Weighted clusters for the spin-1/2 ring-exchange model on the columnar dimer cubic lattice, J = (1, 0.5, 0.4), K = 1

Spins 1/2 sit on the infinite columnar dimer cubic lattice. Its 3D cell has two sites (A1, A2), and A2(−1,0,0) is A2 shifted by (−1,0,0) cells. Each cell's six bonds form three symmetry classes:
class 1, J₁ = 1: A1–A2 (making dimers)
class 2, J₂ = 0.5: A1–A2(−1,0,0) (making dimers)
class 3, J₃ = 0.4: A1–A1(0,1,0), A1–A1(0,0,1), A2–A2(0,1,0), A2–A2(0,0,1) (making sheets)
H = Σ J Sᵢ·Sⱼ + K Σ R counts each bond once, with K = 1 and ħ = 1. Each cell has a term R on the rings A1–A1(0,0,1)–A1(0,1,1)–A1(0,1,0) and A2–A2(0,0,1)–A2(0,1,1)–A2(0,1,0). It is the cyclic permutation of the four spins plus its inverse. Bound the ground-state energy per site, e.

Bounds are rounded outwards (lower ones down, upper ones up), and a tiny safety margin can shift even round values. Unless stated otherwise, gaps and percentages come from the printed numbers.

Let c₁, c₂, c₃ be the means of ⟨S·S⟩ over each class and r that of ⟨R⟩ over the rings. Then e = 0.5 c₁ + 0.25 c₂ + 0.8 c₃ + r. One bond has S·S = −3/4, 1/4 at total spin 0, 1, with levels −0.75, 0.25 in class 1; −0.375, 0.125 in class 2; −0.3, 0.1 in class 3. R lies between −2 and 2. Term by term, e ≥ −(1/2) × 0.75 − (1/2) × 0.375 − 2 × 0.3 − 2 = −3.1625.

Any state bounds e from above. These repeat a unit along the given cell vectors, perhaps with commuting or disjoint gates on top, so that interval arithmetic can evaluate them on the infinite lattice.
optimized unit | repeated by | e ≤
eight unentangled spins | (1,0,0) (0,2,0) (0,0,2) | −0.6875 + 10⁻⁶
one 16-site cluster | (1,0,0) (0,2,2) (0,2,−2) | −0.9547
one 16-site cluster joined by four 4-site gates | (1,0,0) (0,2,2) (0,2,−2) | −1.1023

For Anderson's cluster bound, spread one cell's total couplings, 1 for c₁, 0.5 for c₂, 1.6 for c₃ and 2 for r, over the matching terms in a cluster, to make an operator W. Averaged over its symmetry copies, ⟨W⟩ = 2e in the ground state, so e ≥ λ/2 for its lowest eigenvalue λ. The weights can be tuned, and other terms added with weights that cancel over equivalent places, since neither changes that average. These are five of 38 clusters tried with tuned weights, each the best trade-off of bound and simplicity in its size range, except III, picked as a weaker contrast:
I, a class-3 bond with eight of its ten neighbours: A1, A1(0,1,0), A1(0,0,1), A1(0,0,−1), A1(0,1,1), A1(0,1,−1), A2(−1,0,0), A2(−1,1,0), A2, A1(0,−1,0)
II, A1 with its six neighbours and five further sites: A1, A2(−1,0,0), A2, A1(−1,0,0), A1(0,1,0), A1(0,−1,0), A1(0,0,1), A1(0,0,−1), A1(0,1,1), A1(0,1,−1), A1(0,−1,1), A1(0,−1,−1)
III, a hexagon with six of its 20 neighbours: A1, A1(0,1,0), A1(0,1,1), A2(−1,1,1), A2(−1,0,1), A2(−1,0,0), A1(0,0,1), A2(−1,1,0), A2, A1(−1,0,0), A2(0,1,1), A1(−1,1,1)
IV, A1 with its six neighbours and six further sites: A1, A2(−1,0,0), A2, A1(1,0,0), A2(1,0,0), A1(0,1,0), A1(0,−1,0), A1(0,0,1), A1(0,0,−1), A1(0,1,1), A1(0,1,−1), A1(0,−1,1), A1(0,−1,−1)
V, A1 with its six neighbours and nine further sites: A1, A2(−1,0,0), A2, A1(−1,0,0), A1(0,1,0), A1(0,−1,0), A1(0,0,1), A1(0,0,−1), A1(0,1,1), A1(0,1,−1), A1(0,−1,1), A1(0,−1,−1), A2(0,1,0), A2(0,−1,0), A2(0,0,1), A2(0,0,−1)

The table has certified lower bounds on e, with the number of free weights in brackets. The gap is from a row's best bound to the best trial state's energy, relative to 1.3523, that state's depth below the infinite-temperature energy 0.25.
cluster | sites | bonds by class | equal weights | tuned weights | added pair terms | added four-site terms | gap | seconds
I | 10 | 1+2+9 | −2.1926 | −2.1188 (6) | −1.9368 (18) | −1.6953 (156) | 44% | 4
II | 12 | 2+1+12 | −1.8031 | −1.6180 (2) | −1.5788 (5) | −1.5225 (13) | 31% | 1
III | 12 | 4+4+8 | −2.3333 | −2.3331 (1) | −2.3328 (4) | −2.3320 (20) | 91% | 0.7
IV | 13 | 2+2+12 | −1.8166 | −1.6180 (3) | −1.5771 (7) | −1.5211 (15) | 31% | 2
V | 16 | 6+1+16 | −1.7212 | −1.5923 (4) | −1.5607 (13) | not run | 34% | 22
On IV, tuned weights close 28% of the gap from −1.8166, added pair terms 5.7% and added four-site terms 7.8%. The 10 sites of I beat the 12 of III by 0.6367.

Number the sites of V from 1 to 16. Each row's terms share its weight evenly.
for | terms | equal weight | mean in a ground state of that W | tuned weight
c₁ | 1–3 | 1/6 | −0.002 | 0.42
c₁ | 2–4 | 1/6 | −0.725 | 0
c₁ | 5–13, 6–14, 7–15, 8–16 | 2/3 | −0.069 | 0.58
c₂ | 1–2 | 0.5 | −0.091 | 0.5
c₃ | 1–5, 1–6, 1–7, 1–8 | 0.4 | −0.084 | 1.88
c₃ | 3–13, 3–14, 3–15, 3–16 | 0.4 | −0.372 | 0.05
c₃ | 5–9, 5–10, 6–11, 6–12, 7–9, 7–11, 8–10, 8–12 | 0.8 | −0.186 | −0.33
r | 1–7–9–5, 6–11–7–1, 8–1–5–10, 12–6–1–8 | 2 | −1.449 | 2
Equal weights let c₁ be −0.725 on 2–4 but −0.002 on the equivalent 1–3. Tuning gives these two terms the weights 0 and 0.42, and both means become −0.100 in a mixture of the tuned W's lowest states. For total Sᶻ = 0, 1, 2, 3, 4, W's lowest levels are −3.1846, −3.1846, −3.1846, −3.1822, −3.1685, and no other sector goes below the least of them. With these rounded weights, interval Cholesky factorization proves W ≥ −3.1847, so e ≥ −1.5924. The table's −1.5923 comes from a separate certificate, with the weights tuned to seven decimals.

That optimum still tells apart operators that the lattice makes equivalent. Added terms equalize the sets (a), (b) and (c) in turn, each the best of up to four tried, using four of the nine further free weights.
set | added terms | mean just before its turn | weight
(a) | S·S on 5–6, 7–8 | −0.065 | −0.563
(a) | S·S on 9–10, 9–11, 10–12, 11–12 | 0.053 | 0.557
(a) | S·S on 13–14, 15–16 | 0.241 | 0.006
(b) | S·S on 1–4 | 0.034 | −0.074
(b) | S·S on 2–3 | 0.248 | 0.074
(c) | S·S on 3–9, 3–10, 3–11, 3–12 | 0.069 | 0.173
(c) | S·S on 5–15, 5–16, 6–15, 6–16, 7–13, 7–14, 8–13, 8–14 | 0.019 | −0.173
The eight earlier weights are now 0.73, −0.014, 0.284, 0.5, 1.533, 0.029, 0.038, 2. With this rounding, W ≥ −3.1321, so e ≥ −1.5661, a gain of 0.0263. With unrounded weights, the three steps bring 65%, 26% and 9% of the gain. The table's −1.5607 comes from a separate certificate, with all 13 free weights tuned to seven decimals.

The best lower bound is the table's entry for IV with added four-site terms, whose certificate isn't printed. So −1.5211 ≤ e ≤ −1.1023, which is 0.4148 to 0.8336 below the unentangled state's −0.6875. Diagonalizing 20 sites with periods (1,2,1) (1,−1,−1) (0,2,−2) gives an uncertified −1.2839.
uncertified mean | optimum of cluster IV | best trial state | difference × coefficient in e
c₁ | −0.1899 | −0.2019 | −0.0060
c₂ | −0.1123 | −0.1444 | −0.0080
c₃ | −0.1428 | −0.0733 | 0.0556
r | −1.2838 | −0.9067 | 0.3771
The last column adds up to 0.4187, which differs from cluster IV's gap of 0.4188 owing to rounding.

Retuning cluster II, without added terms, at other values of K gives these bounds, beside its uncertified means:
K | e ≥ | c₁ | c₂ | c₃ | r
0.25 | −0.6490 | −0.43 | −0.24 | −0.13 | −1.05
0.5 | −0.9454 | −0.30 | −0.19 | −0.14 | −1.27
0.75 | −1.2751 | −0.22 | −0.15 | −0.14 | −1.35
1.25 | −1.9671 | −0.15 | −0.10 | −0.14 | −1.40
1.5 | −2.3194 | −0.12 | −0.09 | −0.14 | −1.41
2 | −3.0294 | −0.10 | −0.07 | −0.14 | −1.42
Used as a trial state at another K, the original ground state has energy e + (r)(K − 1), which can't be below that row's bound. Since e ≤ −1.1023, K = 2 gives r ≥ (−3.0294 + 1.1023)/1 ≥ −1.928 and K = 0.25 gives r ≤ (−0.6490 + 1.1023)/(−0.75) ≤ −0.604.